Exactly solvable pieces for the spin-2 Heisenberg model on the staggered dimer square lattice, J = (1, 3/4, 1/2)

Spins 2 sit on the infinite staggered dimer square lattice. Its 2D cell has two sites (A1, A2), and A2(−1,1) is A2 shifted by (−1,1) cells. Each cell's four bonds form three symmetry classes:
class 1, J₁ = 1: A1–A2 (making dimers)
class 2, J₂ = 3/4: A1–A2(−1,1) (making dimers)
class 3, J₃ = 1/2: A1–A2(−1,0), A1–A2(0,1) (making chains)
H = Σ J Sᵢ·Sⱼ counts each bond once, with ħ = 1. Bound the ground-state energy per site, e.

Decimal bounds are rounded outwards (lower ones down, upper ones up). Gaps and percentages come from the printed numbers.

Let cₖ be the mean of ⟨S·S⟩ over class k. The classes have 1/2, 1/2 and 1 bonds per site, so e = (1/2)c₁ + (3/8)c₂ + (1/2)c₃. An operator inequality on a small piece, averaged over its symmetry copies, constrains c₁, c₂ and c₃ in any state. Minimizing e under such constraints gives a lower bound. A piece's sites are numbered as listed, and a sum of spins shares its letter with its quantum number.

Single bonds allow −6 ≤ c₁, c₂, c₃ ≤ 4, so e ≥ −33/4, with the optimum c = (−6, −6, −6).

Stars.
(a) On the two-arm star {A1, A2, A2(−1,1)}, K = S₂+S₃ and T = S₁+K give S₁·K = (1/2)T(T+1) − (1/2)K(K+1) − 3, with minimum −10 at (K, T) = (4, 2) (next −8 at (3, 1), then −7 at (4, 3)). Its bonds 1–2 (class 1) and 1–3 (class 2) give c₁ + c₂ ≥ −10, which the last optimum's −12 violates.
(b) On the three-arm star {A1, A2, A2(−1,0), A2(0,1)}, K = S₂+S₃+S₄ and T = S₁+K give S₁·K = (1/2)T(T+1) − (1/2)K(K+1) − 3, with minimum −14 at (K, T) = (6, 4) (next −12 at (5, 3), then −10 at (4, 2)). Its bonds 1–2 (class 1) and 1–3, 1–4 (class 3) give c₁ + 2c₃ ≥ −14, which the last optimum's −18 violates.
(c) The three-arm star {A1, A2, A2(−1,0), A2(−1,1)} has the levels of (b). Its bonds 1–2 (class 1), 1–4 (class 2) and 1–3 (class 3) give c₁ + c₂ + c₃ ≥ −14, which the last optimum's −18 violates.
By (a), (b) and (c), e = (1/8)(c₁ + c₂) + (1/8)(c₁ + 2c₃) + (1/4)(c₁ + c₂ + c₃) ≥ −5/4 − 7/4 − 7/2 = −13/2, now at c = (−6, −4, −4).

Complete multipartite pieces.
(d) On the square {A1, A1(1,0), A2, A2(0,1)} (opposite corners first), K = S₁+S₂, L = S₃+S₄ and T = K+L give K·L = (1/2)T(T+1) − (1/2)L(L+1) − (1/2)K(K+1), with minimum −20 at (K, L, T) = (4, 4, 0) (next −19 at (4, 4, 1)). Its bonds 1–3 (class 1), 2–4 (class 2) and 1–4, 2–3 (class 3) give c₁ + c₂ + 2c₃ ≥ −20, which the last optimum's −18 satisfies.
They gain nothing, as c = (−6, −4, −4) still satisfies the one inequality kept for these pieces.

Trial states give upper bounds.
Put A2 down and A1 up in every cell. Then 1 of 1, 1 of 1 and 2 of 2 bonds are antiparallel, so c = (−4, −4, −4) and e ≤ −11/2 = −5.5.
On each antiparallel bond, with i up and j down, now apply exp(−2iθ SˣᵢSʸⱼ), and write s = sin θ, u = cos θ. These gates commute, and a partner of spin S shortens a site's mean spin by u^(2S). Summing 2S over a site's partners gives m = 16. With g = uᵐ⁻¹, a gated bond's ⟨S·S⟩ is multiplied by gᵢgⱼ + s(gᵢ + gⱼ):
  c₁ = −4u³⁰ − 8su¹⁵
  c₂ = −4u³⁰ − 8su¹⁵
  c₃ = −4u³⁰ − 8su¹⁵
At s = 0.06, c ≈ (−4.25655, −4.25655, −4.25655) and e ≤ −5.8527.

Each row keeps the pieces above it, except in the last column. Gaps run from the exact fractions above to the −5.8527 of the gated state, relative to its magnitude.
pieces added | inequalities kept for these pieces (the strongest for each left side) | e ≥ | gap | e ≥ from these and single bonds
single bonds | 6 | −8.2500 | 41% | −8.2500
stars | 8 | −6.5000 | 11% | −6.5000
complete multipartite pieces | 1 | −6.5000 | 11% | −7.2500
The last column also rests on:
  for complete multipartite pieces, e = (1/4)c₁ + (1/8)c₂ + (1/4)(c₁ + c₂ + 2c₃) ≥ −3/2 − 3/4 − 5 = −29/4
Of the inequalities kept in all rows together, five aren't printed above, as no bound in the table needs them.

So −6.5000 ≤ e ≤ −5.8527. The gated state leaves slack 1.4869 in (a), 1.2304 in (b) and 1.2304 in (c). Multiplied by 1/8, 1/8 and 1/4, that is 28.7%, 23.8% and 47.5% of the gap of 0.6473. With e ≤ −5.8527, the inequalities above force c₁ ≤ −1.205; c₂ ≤ −2.273; c₃ ≤ −2.705.

Varying J₃ alone also uses:
  2c₃ ≥ −10, from equal weights on the two-arm star {A1, A2(−1,0), A2(0,1)}
  c₁ + c₂ + 2c₃ ≥ −18, from equal weights on the four-arm star {A1, A2, A2(−1,0), A2(0,1), A2(−1,1)}
The bound is then a broken line:
J₃ | optimal c | e ≥
0 to 1 | (−6, −4, −4) | −9/2 − 4J₃
1 to 2 | (−4, −4, −5) | −7/2 − 5J₃